A particle in a convex heptagon

The vertices are A(2, 0), B(5, 0), C(9, 2), D(8, 5), E(2, 5), F(0, 3) and G(0, 1). Bound the lowest eigenvalue λ of the continuum −∇² with hard walls.

Bounds are rounded outwards (lower ones down, upper ones up), and mean energies are rounded up. Gaps and errors come from the printed bounds.

Each side has a linear function d that vanishes on it, and a point's distance from it is d/|∇d|.

side | function | length | value at (4, 5/2) | length/distance
AB | d₁ = y | 3 | 5/2 | 6/5
BC | d₂ = 2y + 5 − x | 2√5 | 6 | 5/3
CD | d₃ = 29 − 3x − y | √10 | 29/2 | 20/29
DE | d₄ = 5 − y | 6 | 5/2 | 12/5
EF | d₅ = x + 3 − y | 2√2 | 9/2 | 8/9
FG | d₆ = x | 2 | 4 | 1/2
GA | d₇ = x + 2y − 2 | √5 | 7 | 5/7

The area is S = 36.5, the perimeter P = 23.699, and the last column adds up to Q = 8.0595. As d₁ + d₄ = 5, the inradius is R ≤ 5/(1 + 1) ≤ 2.500. With j = 2.4048255… the first zero of J₀, the classical inequalities for convex regions give:

name | inequality | bound
Hersch | λ ≥ (π/2R)² | 0.3947
Makai | λ ≥ (πP/4S)² | 0.2600
Faber–Krahn | λ ≥ πj²/S | 0.4977
Pólya–Szegő | λ ≤ j²Q/2S | 0.6385
Pólya | λ ≤ (πP/2S)² | 1.041

Next, |∇ψ|² = (∂yψ)² + (∂xψ)². The longest chords in these directions are 5×(0, 1) (between E and A) and 9×(1, 0) (between C and (0, 2)). On a chord t×v, the squared derivative along v costs at least π²/t², so λ ≥ π²(1/25 + 1/81) ≥ 0.5166.

Barta's bound is the infimum of −∇²φ/φ for a positive φ. With φ = d₁^0.2 d₂^0.8 d₃^0.8 d₄^0.7 d₅^0.4 d₆^0.7 d₇^0.5 that ratio is

0.16/d₁² + 0.8/d₂² + 1.6/d₃² + 0.21/d₄² + 0.48/d₅² + 0.21/d₆² + 1.25/d₇² − 0.64/(d₁d₂) + 0.32/(d₁d₃) + 0.28/(d₁d₄) + 0.16/(d₁d₅) − 0.4/(d₁d₇) − 1.28/(d₂d₃) + 2.24/(d₂d₄) + 1.92/(d₂d₅) + 1.12/(d₂d₆) − 2.4/(d₂d₇) − 1.12/(d₃d₄) + 1.28/(d₃d₅) + 3.36/(d₃d₆) + 4/(d₃d₇) − 0.56/(d₄d₅) + 1.4/(d₄d₇) − 0.56/(d₅d₆) + 0.4/(d₅d₇) − 0.7/(d₆d₇).

Exact Bernstein coefficients on 13 triangles show it to be at least 0.417. At (3.8, 2.2), where d = (2.2, 5.6, 15.4, 2.8, 4.6, 3.8, 6.2), it is 0.4182. This bound is below Faber–Krahn's.

Crouzeix–Raviart elements prove λ₂ ≥ 1.08, so Temple's bound is mean − variance/(1.08 − mean). The trial states are d₁d₂d₃d₄d₅d₆d₇ times a polynomial. The mean energy and variance below belong to the polynomial that is best for Temple, and Rayleigh's upper bound has its own.

degree | terms | mean | variance | Temple | Rayleigh | gap/Rayleigh | time
0 | 1 | 0.7334 | 0.19255 | 0.1778 | 0.7334 | 76% | 10 ms
1 | 3 | 0.6841 | 0.16575 | 0.2654 | 0.6493 | 59% | 10 ms
2 | 6 | 0.6928 | 0.1485 | 0.3092 | 0.6191 | 50% | 10 ms
4 | 15 | 0.7124 | 0.117635 | 0.3923 | 0.5983 | 34% | 20 ms
6 | 28 | 0.7091 | 0.1015 | 0.4354 | 0.5929 | 27% | 30 ms
8 | 45 | 0.7027 | 0.08945 | 0.4656 | 0.5914 | 21% | 70 ms

Lehmann–Goerisch with 796 quintic finite-element functions gives 0.5902240 ≤ λ ≤ 0.5902255. Measured from the latter, Temple's error at degree 8 is about 110 times Rayleigh's. At B, with 153.4°, ψ grows as r^1.17, but these polynomials as r².